Ising model on the Shastry–Sutherland lattice, with J₁, J₂, J₄, J₅, J₆ and h

The infinite Shastry–Sutherland lattice has sites (1,−2), (−2,−1), (2,1), (−1,2), repeated with periods (6,0) and (0,6), with metric R² = x² + y². Each site has a spin σ = ±1, and H = Σ J σᵢσⱼ − Σ h σᵢ, counting each pair once, with couplings labelled by symmetry class.

class | R² | example | pairs per site
1 | 8 | (4,−1) to (2,1) | 1/2
2 | 10 | (2,1) to (−1,2) | 2
4 | 32 | (1,−2) to (5,2) | 1/2
5 | 34 | (1,−2) to (−4,1) | 2
6 | 36 | (−4,1) to (2,1) | 2

Bound the ground-state energy per site, E₀, for (J₁, J₂, J₄, J₅, J₆, h) = (12, 1, −3, 1, 2, 11), (10, −3, −6, 2, 1, 2), (5, 2, −1, −1, 1, 14) and (6, −1, −1, 1, 1, 9).

With spatial averages M = ⟨σ⟩ and C = ⟨σᵢσⱼ⟩, the energy per site is E = (1/2)J₁C₁ + 2J₂C₂ + (1/2)J₄C₄ + 2J₅C₅ + 2J₆C₆ − hM. An inequality that holds in every state of a small cluster can be averaged over all the cluster's symmetry images. That makes it a linear constraint on these moments in any configuration, periodic or not. Below, a, b, c, … are the values on a cluster's sites, in order, and brackets give the classes of their pairs. Each step adds a constraint that the last optimum violates, and minimizes E again. The steps were picked from a wider search, with the final certificate known.

For (12, 1, −3, 1, 2, 11), E = −11M + 6C₁ + 2C₂ − (3/2)C₄ + 2C₅ + 4C₆. Term by term, E ≥ −53/2 at the moments (M, C₁, C₂, C₄, C₅, C₆) = (1, −1, −1, 1, −1, −1).
On the pair a (4,−1), b (2,1) [in class 1], L₁ = ⟨(1−a)(1−b)⟩ = 1 − 2M + C₁ ≥ 0. It was −2 at the last optimum; now linear programming gives E ≥ −31/2 at (0, −1, −1, 1, −1, −1).
On the triangle a (1,−2), b (2,1), c (1,4) [ab, bc in class 2; ac in 6], ⟨(a+b+c)²⟩ = 3 + 4C₂ + 2C₆ ≥ 1, as the sum is odd, so L₂ = 1 + 2C₂ + C₆ ≥ 0. It was −2; now E ≥ −27/2 at (0, −1, 0, 1, −1, −1).
On (4,−1), (−1,2), (1,4) [bc in 1; ab, ac in 5], (a+b+c)² ≥ 1 gives L₃ = 1 + C₁ + 2C₅ ≥ 0. It was −2; now E ≥ −25/2 at (1, 1, 0, 1, −1, −1).
On (−4,1), (2,1) [in class 6], L₄ = ⟨(1−a)(1−b)⟩ = 1 − 2M + C₆ ≥ 0. It was −2; now E ≥ −23/2 at (0, −1, 0, 1, 0, −1).
On a (−2,−1), b (2,−5), c (2,1), d (−4,1) [da in 1; ab in 4; bc, cd in 6], one of a = b, b ≠ c, c ≠ d, d ≠ a must fail. Their failure rates obey (1 − C₄)/2 + 2(1 + C₆)/2 + (1 + C₁)/2 ≥ 1, or L₅ = 2 + C₁ − C₄ + 2C₆ ≥ 0. It was −2; now E ≥ −59/6 at (1/3, −1/3, −1/3, 1, −1/3, −1/3).
On a (4,−1), b (2,1), c (−1,2), d (1,4) [ab, cd in 1; bc, bd in 2; ac, ad in 5], ⟨(a+b+c+d−1)²⟩ = 5 − 8M + 4C₁ + 4C₂ + 4C₅ ≥ 1, so L₆ = 1 − 2M + C₁ + C₂ + C₅ ≥ 0. It was −2/3; now E ≥ −17/2 at (1/3, −1/3, −1/3, 1, 1/3, −1/3).
The certificate is E + 17/2 = (5/2)L₁ + L₄ + (3/2)L₅ + 2L₆, in which no term is negative. From above, a search of periodic cells suggests σ = −1 only where 3x − y ≡ 1, 11 mod 12 (8-site cell). Per cell 4 of 4, 8 of 16, 4 of 4, 8 of 16 and 16 of 16 pairs are antiparallel, and the moments are (0, −1, 0, −1, 0, −1), so E₀ = −17/2.
Relative to the ordering energy (a uniformly random configuration’s energy minus this one’s), 17/2, the gap went 212%, 82%, 59%, 47%, 35%, 16%, 0, and dropping one constraint reopens it to 29% (L₁), 24% (L₄), 35% (L₅) or 16% (L₆). The simpler choice of σ = −1 only where x − y ≡ 2 mod 3 (4-site cell) has moments (1/2, 0, 0, 0, 0, 1), so the certificate's nonzero terms are L₄ = 1 and L₅ = 4, and it lies 1 + (3/2)·4 = 7 above the lower bound.

For (10, −3, −6, 2, 1, 2), E = −2M + 5C₁ − 6C₂ − 3C₄ + 4C₅ + 2C₆. With L₁ to L₆, E ≥ −14 at (0, −1, 1, 1, 0, 0).
On (2,1), (−1,2), (1,4) [bc in 1; ab, ac in 2], (b+c−a)² ≥ 1 gives L₇ = 1 + C₁ − 2C₂ ≥ 0. It was −2; now E ≥ −10 at (0, 1, 1, 1, −1, −1).
On (1,−2), (−4,1), (1,4) [ab, bc in 5; ac in 6], (a+b+c)² ≥ 1 gives L₈ = 1 + 2C₅ + C₆ ≥ 0. It was −2; now E ≥ −28/3 at (1/3, −1/3, 1/3, 1, −1/3, −1/3).
On a (1,−2), b (−2,−1), c (−4,1), d (1,4) [bc in 1; ab in 2; ac, bd, cd in 5; ad in 6], ⟨(a+b+c+d−1)²⟩ = 5 − 8M + 2C₁ + 2C₂ + 6C₅ + 2C₆ ≥ 1, so L₉ = 2 − 4M + C₁ + C₂ + 3C₅ + C₆ ≥ 0. It was −2/3; now E ≥ −9 at (1/6, −1/3, 1/3, 1, −1/3, −1/3).
On a (1,−2), b (2,1), c (−1,2), d (5,2), e (1,4), add these lines, whose means follow the arrows:
  2b − (a + d) − 2(c + e) → −4M
  2ce → 2C₁
  −(ab + bd) − 2(bc + be) → −6C₂
  −2ad → −2C₄
  2(ae + cd) → 4C₆
Over 2⁵ states the least sum is −6, so L₁₀ = 3 − 2M + C₁ − 3C₂ − C₄ + 2C₆ ≥ 0. It was −1/3; now E ≥ −44/5 at (1/5, −3/5, 1/5, 1, −1/5, −1/5).
The certificate is E + 44/5 = (1/5)L₁ + 2L₃ + (1/5)L₅ + (9/5)L₇ + (4/5)L₁₀ + 2(1 − C₄). Take σ = −1 only where 4x + 3y ≡ 1, 5, 8, 10, 14, 16, 19, 23 mod 30 (20-site cell). Per cell 8 of 10, 16 of 40, 0 of 10, 24 of 40 and 24 of 40 pairs are antiparallel, which matches the optimum, so E₀ = −44/5.
Relative to the ordering energy, 44/5, the gap went 59%, 14%, 6.1%, 2.3%, 0, and dropping one constraint reopens it to 8.0% (L₃), 2.3% (L₅), 36% (L₇) or 2.3% (L₁₀). Dropping just L₁ costs nothing. For general couplings the multipliers are (2J₁ + 4J₂ − 4J₅ − 4J₆ + 3h)/10 on L₁, J₅ on L₃, (J₁ + 2J₂ − 2J₅ + 3J₆ − h)/5 on L₅, (3J₁ − 4J₂ − 6J₅ − 6J₆ − 3h)/10 on L₇, (2J₅ + 2J₆ + h − J₁ − 2J₂)/5 on L₁₀ and (−J₄ − 2J₆)/2 on (1 − C₄). Varying h alone, the proof holds for 4/3 ≤ h ≤ 3.

For (5, 2, −1, −1, 1, 14), E = −14M + (5/2)C₁ + 4C₂ − (1/2)C₄ − 2C₅ + 2C₆. With L₁ to L₁₀, E ≥ −16 at (1, 1, −1, 1, 1, 1).
On (2,1), (−1,2) [in class 2], L₁₁ = ⟨(1−a)(1−b)⟩ = 1 − 2M + C₂ ≥ 0. It was −2; now E ≥ −10 at (1/3, −1/3, −1/3, 1, 1, −1/3).
On the sites of L₃, (b+c−a)² ≥ 1 gives L₁₂ = 1 + C₁ − 2C₅ ≥ 0. It was −4/3; now E ≥ −26/3 at (1/3, −1/3, −1/3, 1, 1/3, −1/3).
On a (−4,1), b (2,1), c (−1,2), d (1,4) [cd in 1; ac, bc, bd in 2; ad in 5; ab in 6], ⟨(a+b+c+d−1)²⟩ = 5 − 8M + 2C₁ + 6C₂ + 2C₅ + 2C₆ ≥ 1, so L₁₃ = 2 − 4M + C₁ + 3C₂ + C₅ + C₆ ≥ 0. It was −2/3; now E ≥ −60/7 at (3/7, −1/7, −1/7, 1, 3/7, −1/7).
On a (1,−2), b (2,1), c (−1,2), d (5,2), e (1,4) [ce in 1; ab, bc, bd, be in 2; ac, de in a further class 3, with R² = 20; ad in 4; ae, cd in 6], ⟨(2a+b+c−d+2e−2)²⟩ = 15 − 20M + 4C₁ + 8C₂ − 4C₄ + 6C₆ ≥ 1, so L₁₄ = 7 − 10M + 2C₁ + 4C₂ − 2C₄ + 3C₆ ≥ 0. It was −4/7; now E ≥ −17/2 at (1/2, 0, 0, 1, 1/2, 0).
On a (1,−2), b (−2,−1), c (4,−1), d (2,1), e (−1,2), f (5,2), g (1,4), add:
  −3(a + b + c + d + e + g) → −18M
  cd + eg → 2C₁
  ab + ac + ad + be + de + dg → 6C₂
  −2af → −2C₄
  bg + ce + cg → 3C₅
  2ef + ag + bc → 4C₆
  bd − ae → 0, in class 3
Over 2⁷ states the least sum is −9, so L₁₅ = 9 − 18M + 2C₁ + 6C₂ − 2C₄ + 3C₅ + 4C₆ ≥ 0. It was −1/2; now E ≥ −76/9 at (5/9, 1/9, 1/9, 1, 5/9, 1/9).
The certificate is E + 76/9 = (10/9)L₁ + (14/9)L₄ + (10/3)L₁₁ + (7/6)L₁₂ + (1/9)L₁₅ + (5/18)(1 − C₄). Take σ = −1 only at (4,−7), (−1,−4), (7,−2), (2,1), (−7,2), (−2,5), (8,7), (−5,10), with periods (18,0), (0,18) (36-site cell). Per cell 8 of 18, 32 of 72, 0 of 18, 16 of 72 and 32 of 72 pairs are antiparallel, which matches the optimum, so E₀ = −76/9.
Relative to the ordering energy, 76/9, the gap went 89%, 18%, 2.6%, 1.5%, 0.66%, 0, and dropping one constraint reopens it to 6.6% (L₁), 18% (L₄), 46% (L₁₁), 14% (L₁₂) or 0.66% (L₁₅). For general couplings the multipliers are (2J₁ − 28J₂ + 4J₅ − 28J₆ + 7h)/18 on L₁, (2J₆ + 4h − 4J₁ − 16J₂ − 8J₅)/9 on L₄, (2h − 2J₁ − 2J₂ − 4J₅ − 8J₆)/3 on L₁₁, (J₁ + 4J₂ − 4J₅ + 4J₆ − h)/6 on L₁₂, (J₁ + 4J₂ + 2J₅ + 4J₆ − h)/9 on L₁₅ and (4h − 4J₁ − 16J₂ − 9J₄ − 8J₅ − 16J₆)/18 on (1 − C₄). Varying h alone, the proof holds for 51/4 ≤ h ≤ 15. Above 15 the structure is beaten by σ = +1 everywhere, with moments (1, 1, 1, 1, 1, 1).

For (6, −1, −1, 1, 1, 9), E = −9M + 3C₁ − 2C₂ − (1/2)C₄ + 2C₅ + 2C₆. With L₁ to L₁₅, E ≥ −43/6 at (1, 1, 1, 1, −1/3, 1).
On (1,−2), (−4,1) [in class 5], L₁₆ = ⟨(1−a)(1−b)⟩ = 1 − 2M + C₅ ≥ 0. It was −4/3; now E ≥ −83/14 at (3/7, −1/7, 3/7, 3/7, −1/7, −1/7).
On a (−2,−1), b (4,−1), c (−4,1), d (2,1), e (−1,2), f (1,4), g (−2,5), k (4,5), add:
  −(e + g + k) − 2(b + c + d + f) − 3a → −14M
  2ac + bd + ef → 4C₁
  df − (ae + de) − 2ce → −3C₂
  −dg → −C₄
  af + be + bf + ek → 4C₅
  2cd + ab + ag + gk → 5C₆
  ad − dk → 0, in class 3
Over 2⁸ states the least sum is −9, so L₁₇ = 9 − 14M + 4C₁ − 3C₂ − C₄ + 4C₅ + 5C₆ ≥ 0. It was −4/7; now E ≥ −23/4 at (1/2, 0, 1/2, 1/2, 0, 0).
On a (1,−2), b (−2,−1), c (4,−1), d (−4,1), e (2,1), f (−1,2), g (5,2), k (−5,4), l (1,4), m (−2,5), o (4,5), p (2,7), r (−1,8), add:
  −(k + r) − 2(f + l) − 4m − 5(d + p) − 6(c + e) − 8(b + o) → −48M
  4(bd + ce + op) + 2fl → 14C₁
  −(ab + ac + ae + cg + dk + eg + go + pr) − 2(bf + ef + el + lo) − 4(df + lp) → −24C₂
  −2kr − 4em → −6C₄
  2(bk + bl + cf + cl + fo + or) + ad + gp → 14C₅
  4(bm + de + ep + mo) + 2(bc + co) → 20C₆
  dr + kp − (ao + bg) → 0, in a further class 7, with R² = 58
  2bo − (ak + gr) → 0, in a further class 9, with R² = 72
Over 2¹³ states the least sum is −38, so L₁₈ = 19 − 24M + 7C₁ − 12C₂ − 3C₄ + 7C₅ + 10C₆ ≥ 0. It was −1/2; now E ≥ −57/10 at (7/15, −1/15, 7/15, 1/5, −1/15, −1/15).
The certificate is E + 57/10 = (7/5)L₁ + (1/10)L₇ + (1/2)L₁₆ + (1/5)L₁₇ + (1/10)L₁₈. Take σ = −1 only where 4x + 3y ≡ 1, 8, 10, 14, 16, 23 mod 30 (20-site cell). Per cell 6 of 10, 12 of 40, 2 of 10, 24 of 40 and 20 of 40 pairs are antiparallel, and the moments are (2/5, −1/5, 2/5, 3/5, −1/5, 0), so E₀ = −57/10.
Relative to the ordering energy, 57/10, the gap went 26%, 4.0%, 0.88%, 0, and dropping one constraint reopens it to 14% (L₁), 1.0% (L₇), 10% (L₁₆), 0.67% (L₁₇) or 0.88% (L₁₈). The simpler choice of σ = −1 only at (2,1), (5,2), (1,4), (4,5), with periods (12,0), (0,12) (16-site cell) has moments (1/2, 0, 1/2, 0, 0, 0), so the certificate's nonzero terms are L₁₇ = 1/2 and L₁₈ = 1, and it lies (1/5)·(1/2) + (1/10)·1 = 1/5 above the lower bound.

The searches whose results were kept took 2 s.